He⁺ in a slab of width 4 and in an electric field of 0.3, m = 1: a lower bound from the local energy, built term by term

An electron moves at distance r from a nucleus of charge 2 fixed at the origin. An electric field of 0.3 is parallel to z. A hard wall confines it to −2 ≤ z ≤ 2. E is the lowest level with angular momentum 1 about the z axis. In atomic units
  H = −∇²/2 + V, with V = 3z/10 − 2/r.
A large variational calculation gives E ≈ −0.402296 (computed). The task is to prove a lower bound without a basis set.

The configurations are |z| ≤ r with −2 ≤ z ≤ 2. The lowest state is unique and has no nodes beyond those that its symmetry forces, so it is χ times a function of r and z, where χ = x + iy. As ∇²χ = 0, ∇²(χf) = χΔf, where Δf = ∇²f + 2∇χ·∇f/χ. Then
  |∇r|² = 1, |∇z|² = 1, ∇r·∇z = z/r, Δr = 4/r, Δz = 0.

The local energy of φ = χ exp(−S) is
  W = Hφ/φ = V + ΔS/2 − |∇S|²/2.
For any state ψ of this form, integration by parts gives ⟨ψ|H − W|ψ⟩ = ∫|∇ψ − ψ∇φ/φ|²/2 ≥ 0, so E ≥ inf W (Barta's inequality). Here S must be finite inside the region. It may have cusps, but no kink across a surface, which would add a delta function to W. W is concave in the coefficients of S, so optimizing them is a convex problem with one constraint for each configuration, and only a few constraints are active. Adding a multiple of f to S changes W at the rate Δf/2 − ∇S·∇f. It can raise the best bound by at most its coefficient times the sum of these rates, weighted by the active constraints' Lagrange multipliers. Limits are for ε → 0⁺. Where W diverges, the constraint is that its leading coefficient is not negative, and the rates are those of that coefficient. The rates use the printed coefficients. Multipliers and optimized values are only computed. The multipliers add up to 1, apart from those where W diverges, and negligible ones are left out. “Proved” means that W ≥ the bound, with its denominators cleared, was verified rigorously for all configurations by Bernstein subdivision. Proved bounds are rounded down, and the gaps and their percentages come from the bounds and E as printed.

Start with S = αr + βz + γ ln(2 + z) + δ ln(2 − z), for which
  W = 2(α − 1)/r − α²/2 + 3z/10 − γ/(2(2 + z)²) − δ/(2(2 − z)²) − (β + γ/(2 + z) − δ/(2 − z))²/2 − αz(β + γ/(2 + z) − δ/(2 − z))/r.
With δ = 0, γ = −0.6, β = 0.58 and α = 1.05, E ≥ −0.599 is proved, which leaves a gap of 0.20 to the computed E.
At the optimum, the active constraints are:
  (1) r = 1/ε + 0.7, z = −0.7 (far away, at 90° to +z): multiplier 0.38
  (2) r = 1.4, z = −1.4 (along −z): multiplier 0.32
  (3) r = 0.73, z = 0.73 (along +z): multiplier 0.3
  (4) r = 2, z = 2 − ε (at the wall, along +z): ε²W → −δ²/2 − δ/2, multiplier 0.15
Constraint (1) lies on r = 1/ε − z, where
  W → −α²/2 + 3z/10 − γ/(2(2 + z)²) − δ/(2(2 − z)²) − (β + γ/(2 + z) − δ/(2 − z))²/2.

Each new term comes from a scan of simple ones, with constants sized from the variational wave function. Every candidate in turn is added, with all the coefficients roughly optimized, and one is picked by how much of the gap it closes, with a penalty for a long Δf. The other candidates shown are sampled afterwards, favouring those that gain, but leaving out any that beat it or nearly tie. Pairs of the candidates shown are tried too, though some may be skipped. A pair is kept only if it looks clearly better than those tried that include the term picked and have no tiny coefficient. The search also tries dropping a term that it added earlier, or changing any constant in it. These tries are reported only when they are adopted.

Round 1. About 50 candidates are tried for a term ηf, including these:
  f = 1/(2 + r − z), Δf = −8/(r(2 + r − z)³).
  f = z²/(5 + r)², Δf = 2/(5 + r)² − 16z²/(r(5 + r)³) + 6z²/(5 + r)⁴.
  f = z², Δf = 2.
  f = z³, Δf = 6z.
  f = z⁴/(0.5 + r), Δf = 12z²/(0.5 + r) − 12z⁴/(r(0.5 + r)²) + 2z⁴/(0.5 + r)³.
With all the coefficients optimized again:
  f | rates at (1), (2), (3), (4) | weighted sum | best η | bound
  1/(2 + r − z) | 0, 0.10, −0.68, 0 | −0.17 | −0.87 | −0.525
  z²/(5 + r)² | 0, −0.093, −0.054, 0 | −0.046 | −5.6 | −0.470
  z² | 1.2, −3.1, −1.1, 0 | −0.87 | −0.17 | −0.548
  z³ | −2.3, 4.4, −0.065, 0 | 0.51 | 0.017 | −0.589
  z⁴/(0.5 + r) | 0, −4.7, −0.31, 0 | −1.6 | −0.055 | −0.540
Keep z²/(5 + r)², so that S = αr + βz + γ ln(2 + z) + δ ln(2 − z) + ηz²/(5 + r)².
With η = −5.6, δ = −0.64, γ = −0.96, β = 0.44 and α = 1.035, E ≥ −0.471 is proved, which leaves a gap of 0.069.
At the optimum, the active constraints are:
  (1) r = 2.88, z = −0.54 (at 101° to +z): multiplier 0.8
  (2) r = 0.52, z = 0.32 (at 52° to +z): multiplier 0.14
  (3) r = 1.7, z = −1.7 (along −z): multiplier 0.04
  (4) r = 1.56, z = 1.56 (along +z): multiplier 0.02
Constraint (3) lies on r = −z, where
  W = 2(1 − α)/z + 3z/10 − γ/(2(2 + z)²) − δ/(2(2 − z)²) + η/(5 − z)² + 8ηz/(5 − z)³ + 3ηz²/(5 − z)⁴ − (α − β − γ/(2 + z) + δ/(2 − z) − 2ηz/(5 − z)² − 2ηz²/(5 − z)³)²/2.

Round 2. About 50 candidates are tried for a term ζf, including these:
  f = z⁴, Δf = 12z².
  f = ln(20 + r² − z²), Δf = 8/(20 + r² − z²) − 4r²/(20 + r² − z²)² + 4z²/(20 + r² − z²)².
  f = z².
  f = z²/r, Δf = 2/r − 6z²/r³.
  f = r², Δf = 10. It makes ε²W → −2ζ² at r = 1/ε, z = 0, so ζ = 0.
With all the coefficients optimized again:
  f | rates at (1), (2), (3), (4) | weighted sum | best ζ | bound
  z⁴ | 1.7, 0.49, −48, −21 | −0.91 | −0.0039 | −0.467
  ln(20 + r² − z²) | −0.084, 0.16, 0.2, 0.2 | −0.033 | −0.10 | −0.469
  z² | 0.93, 0.40, −10, −6.3 | 0.27 | 0.10 | −0.461
  z²/r | 0.32, −0.95, −4.5, −3.6 | −0.13 | no gain (meaning under about 1% of what is left to gain)
Keep z², so that S = αr + βz + γ ln(2 + z) + δ ln(2 − z) + ηz²/(5 + r)² + ζz².
With ζ = 0.1, η = −8, δ = −0.4, γ = −0.87, β = 0.55 and α = 1.07, E ≥ −0.463 is proved, which leaves a gap of 0.061.
At the optimum, the active constraints are:
  (1) r = 1.1, z = 0.17 (at 81° to +z): multiplier 0.46
  (2) r = 3.31, z = −0.82 (at 104° to +z): multiplier 0.45
  (3) r = 1.66, z = −1.66 (along −z): multiplier 0.06
  (4) r = 1.5, z = 1.5 (along +z): multiplier 0.03
Constraint (4) lies on r = z, where
  W = 2(α − 1)/z + ζ + 3z/10 − γ/(2(2 + z)²) − δ/(2(2 − z)²) + η/(5 + z)² − 8ηz/(5 + z)³ + 3ηz²/(5 + z)⁴ − (α + β + 2ζz + γ/(2 + z) − δ/(2 − z) + 2ηz/(5 + z)² − 2ηz²/(5 + z)³)²/2.

Round 3. About 50 candidates are tried for a term κf, including these:
  f = ln(2 + r² − z²), Δf = 8/(2 + r² − z²) − 4r²/(2 + r² − z²)² + 4z²/(2 + r² − z²)².
  f = ln(2 + r + z), Δf = 4/(r(2 + r + z)) − 2/(2 + r + z)² − 2z/(r(2 + r + z)²).
  f = r² − z², Δf = 8. It makes ε²W → −2κ² at r = 1/ε, z = 0, so κ = 0.
  f = z/(2 + r)², Δf = 6z/(2 + r)⁴ − 12z/(r(2 + r)³).
  f = z³/r², Δf = 6z/r² − 14z³/r⁴.
  f = 1/(10 + r − z), Δf = −40/(r(10 + r − z)³).
One more from the sample is left out, because its weighted sum of rates is unreliable.
With all the coefficients optimized again:
  f | rates at (1), (2), (3), (4) | weighted sum | best κ | bound
  ln(2 + r² − z²) | 0.30, −0.36, 2, 2 | 0.16 | 0.068 | −0.453
  ln(2 + r + z) | −0.046, −0.082, 0.60, −0.63 | −0.041 | −0.25 | −0.453
  z/(2 + r)² | −0.064, 0.0051, 0.11, −0.13 | −0.024 | −0.89 | −0.450
  z³/r² | 0.37, −0.17, 5.3, −4.7 | 0.27 | 0.0085 | −0.459
  1/(10 + r − z) | −0.0087, 0.0048, 0.027, −0.013 | −0.00061 | −7.7 | −0.458
Keep z/(2 + r)², so that S = αr + βz + γ ln(2 + z) + δ ln(2 − z) + ηz²/(5 + r)² + ζz² + κz/(2 + r)².
With κ = −0.9, ζ = 0.12, η = −8, δ = −0.35, γ = −0.82, β = 0.59 and α = 1.044, E ≥ −0.452 is proved, which leaves a gap of 0.050.
At the optimum, the active constraints are:
  (1) r = 1.53, z = −0.15 (at 96° to +z): multiplier 0.68
  (2) r = 2.82, z = −0.74 (at 105° to +z): multiplier 0.16
  (3) r = 1.58, z = −1.58 (along −z): multiplier 0.09
  (4) r = 2, z = 1.47 (at 43° to +z): multiplier 0.07

Round 4. About 45 candidates are tried for a term νf, including these:
  f = ln(5 + r² − z²), Δf = 8/(5 + r² − z²) − 4r²/(5 + r² − z²)² + 4z²/(5 + r² − z²)².
  f = z/(20 + r²), Δf = 8r²z/(20 + r²)³ − 14z/(20 + r²)².
  f = z/(5 + r)², Δf = 6z/(5 + r)⁴ − 12z/(r(5 + r)³).
  f = z⁴/(0.5 + r)², Δf = 12z²/(0.5 + r)² − 24z⁴/(r(0.5 + r)³) + 6z⁴/(0.5 + r)⁴.
  f = r² − z². It makes ε²W → −2ν² at r = 1/ε, z = 0, so ν = 0.
One more from the sample is left out, because its weighted sum of rates is unreliable.
With all the coefficients optimized again:
  f | rates at (1), (2), (3), (4) | weighted sum | best ν | bound
  ln(5 + r² − z²) | 0.030, −0.22, 0.8, 0.19 | 0.071 | 0.092 | −0.445
  z/(20 + r²) | −0.0059, 0.0083, 0.098, −0.069 | 0.0013 | 1.2 | −0.449
  z/(5 + r)² | −0.00288, 0.00327, 0.0456, −0.0304 | 0.00054 | 2.6 | −0.449
  z⁴/(0.5 + r)² | 0.033, 0.25, −5.9, −1.7 | −0.59 | −0.048 | −0.433
Keep z⁴/(0.5 + r)², so that S = αr + βz + γ ln(2 + z) + δ ln(2 − z) + ηz²/(5 + r)² + ζz² + κz/(2 + r)² + νz⁴/(0.5 + r)².
With ν = −0.05, κ = −0.7, ζ = 0.08, η = −7, δ = −0.5, γ = −0.984, β = 0.586 and α = 1.032, E ≥ −0.434 is proved, which leaves a gap of 0.032.
At the optimum, the active constraints are:
  (1) r = 1.93, z = −0.68 (at 111° to +z): multiplier 0.64
  (2) r = 2.1, z = 1.2 (at 55° to +z): multiplier 0.15
  (3) r = 1.2, z = 0.2 (at 80° to +z): multiplier 0.13
  (4) r = 1.12, z = −0.14 (at 97° to +z): multiplier 0.06
  (5) r = 1.77, z = −1.77 (along −z): multiplier 0.02

Round 5. About 45 candidates are tried for a term τf, including these:
  f = z³.
  f = 1/(10 + r − z).
  f = z³/(5 + r), Δf = 6z/(5 + r) − 10z³/(r(5 + r)²) + 2z³/(5 + r)³.
  f = ln(5 + r + z), Δf = 4/(r(5 + r + z)) − 2/(5 + r + z)² − 2z/(r(5 + r + z)²).
With all the coefficients optimized again:
  f | rates at (1), (2), (3), (4), (5) | weighted sum | best τ | bound
  z³ | −1.6, −2.1, 0.54, −0.43, 36 | −0.57 | −0.017 | −0.424
  1/(10 + r − z) | 0.0030, −0.0057, −0.0075, −0.0056, 0.043 | 0.00061 | 3.8 | −0.431
  z³/(5 + r) | −0.23, −0.32, 0.087, −0.070, 5.0 | −0.088 | −0.12 | −0.426
  ln(5 + r + z) | 0.033, −0.25, −0.014, 0.087, 0.23 | −0.0084 | −0.41 | −0.430
Keep z³, so that S = αr + βz + γ ln(2 + z) + δ ln(2 − z) + ηz²/(5 + r)² + ζz² + κz/(2 + r)² + νz⁴/(0.5 + r)² + τz³.
With τ = −0.017, ν = −0.07, κ = −1, ζ = 0.07, η = −8, δ = −0.82, γ = −0.95, β = 0.433 and α = 1.05, E ≥ −0.426 is proved, which leaves a gap of 0.024.

So far, S = 1.05r + 0.433z − 0.95 ln(2 + z) − 0.82 ln(2 − z) − 8z²/(5 + r)² + 0.07z² − z/(2 + r)² − 0.07z⁴/(0.5 + r)² − 0.017z³
gives E ≥ −0.426. The gap is 12% of the first one. Optimized, all the terms give −0.424, and leaving out one that was added earlier would give:
  without z²/(5 + r)²: −0.476
  without z²: −0.428
  without z/(2 + r)²: −0.448
  without z⁴/(0.5 + r)²: −0.450

The search went further. Those steps are left out, as each gained little or was not proved, but they did lead to a better bound. The best one proved is E ≥ −0.4223, which leaves a gap of 0.020, and comes from
  S = 1.117r + 0.468z − 0.943 ln(2 + z) − 0.84 ln(2 − z) − 8.1z²/(5 + r)² + 0.066z² − 0.67z/(2 + r)² − 0.07z⁴/(0.5 + r)² − 0.018z³ − 0.46 ln(5 + r + z).